Certified correlations of the spin-½ Heisenberg ladder with alternating rungs

Each cell n ∈ ℤ has spins aₙ, bₙ, cₙ and dₙ of length ½ (ħ = 1), and

H = Σₙ [aₙ·cₙ + bₙ·dₙ + cₙ·aₙ₊₁ + dₙ·bₙ₊₁ + 0.5 aₙ·bₙ + 2 cₙ·dₙ].

Bound the mean of O = aₙ·bₙ, averaged over n, in every ground state, and then other correlations.

Bounds, including those on probabilities, are rounded outwards (lower ones down, upper ones up). Widths and probabilities come from the printed bounds.

The spectrum of O runs from −0.75 to 0.25. A matrix-product state of bond dimension χ = 48 has energy at most U = −2.5684 per cell. A ground state of H is a trial state for H + tΣₙO, so if that operator's energy is at least L(t), then t⟨O⟩ ≥ L(t) − U.

For t = 1, that operator is the sum of the translates of

K = 0.3 a₁·c₁ + 0.7 a₂·c₂ + b₁·d₁ + c₁·a₂ + d₁·b₂ + 0.1 a₁·b₁ + 1.4 a₂·b₂ + 2 c₁·d₁.

The sectors of K begin at −3.1792 for total spin ½, −3.003 for 3/2, −1.265 for 5/2 and 1.875 for 7/2. So ⟨O⟩ ≥ (−3.180 + 2.5684)/1 ≥ −0.612.

For t = −1, take

K = a₁·c₁ + b₁·d₁ + c₁·a₂ + d₁·b₂ − 0.25 a₁·b₁ − 0.25 a₂·b₂ + 2 c₁·d₁.

The sectors of K begin at −2.330 for total spin 0, −2.302 for 1, −1.796 for 2 and 1.375 for 3. The lowest is a root of 512λ³ + 1600λ² + 440λ − 1185. So ⟨O⟩ ≤ (−2.330 + 2.5684)/(−1) ≤ −0.238.

Averaged over translations, any state's density matrix on the consecutive sites a₁, b₁, c₁, d₁, a₂, b₂, c₂, d₂, a₃, b₃, c₃ (written a₁…c₃) has equal marginals on its first and last seven spins. Minimizing the energy over all such matrices, at round values of t picked with hindsight from the optimization below, gives:

t | L(t) | ⟨O⟩
−1 | −2.264 | ≤ −0.304
−0.5 | −2.387 | ≤ −0.362
−0.2 | −2.4998 | ≤ −0.343
0.2 | −2.6853 | ≥ −0.585
0.5 | −2.844 | ≥ −0.552
1 | −3.132 | ≥ −0.564

With t optimized for each side, and shown rounded, the interval closes as follows. Each row rests on separate certificates, which are not printed. Widths are fractions of the operator's spectral range.

best cluster tried of each length, by L(0) | L(0) | best t (lower, upper) | ⟨O⟩ | width | time
a₁…b₂ | −2.736 | 3.05, −1.0405 | −0.680 to −0.239 | 44% | 0.08 s
a₁…c₂ | −2.654 | 1.29, −0.808 | −0.604 to −0.253 | 35% | 0.09 s
a₁…d₂ | −2.646 | 1.17, −0.778 | −0.597 to −0.255 | 34% | 0.2 s
a₁…a₃ | −2.605 | 0.73, −0.4917 | −0.570 to −0.319 | 25% | 0.3 s
b₁…c₃ | −2.589 | 0.52, −0.37 | −0.553 to −0.363 | 19% | 1 s
a₁…c₃ | −2.589 | 0.51, −0.382 | −0.551 to −0.367 | 18% | 3 s

Without any U, a₁…c₃ allows −0.75 to 0.25; with U = −1.62499 (χ = 1), −0.75 to 0.221; with U = −2.255 (χ = 2), −0.719 to −0.025; with U = −2.523 (χ = 4), −0.609 to −0.279.

The same method bounds other means. The last two columns, from the density matrix that gives L(0) and from the trial state, are uncertified.

operator | spectral range | proved on a₁…c₃ | width | at L(0) | trial state
aₙ·cₙ | 1 | −0.423 to −0.239 | 18% | −0.332 | −0.318
aₙ·bₙ | 1 | −0.551 to −0.367 | 18% | −0.465 | −0.489
cₙ·dₙ | 1 | −0.579 to −0.442 | 14% | −0.514 | −0.527
bₙ·cₙ | 1 | 0.176 to 0.240 | 6.4% | 0.216 | 0.209
bₙ·aₙ₊₁ | 1 | −0.305 to −0.109 | 20% | −0.205 | −0.166
dₙ·cₙ₊₁ | 1 | −0.200 to −0.064 | 14% | −0.131 | −0.109
aₙ·aₙ₊₁ | 1 | 0.115 to 0.228 | 11% | 0.183 | 0.151
cₙ·cₙ₊₁ | 1 | 0.075 to 0.182 | 11% | 0.133 | 0.109
bₙ·cₙ₊₁ | 1 | 0.048 to 0.183 | 14% | 0.133 | 0.077

These averages over n have consequences. The spins aₙ and bₙ are entangled for at least some n, as −0.367 < −0.25, the limit for separable states, and form a singlet with mean probability 61.7 to 80.1%. The spins cₙ and dₙ are entangled for at least some n, as −0.442 < −0.25, and form a singlet with mean probability 69.2 to 82.9%.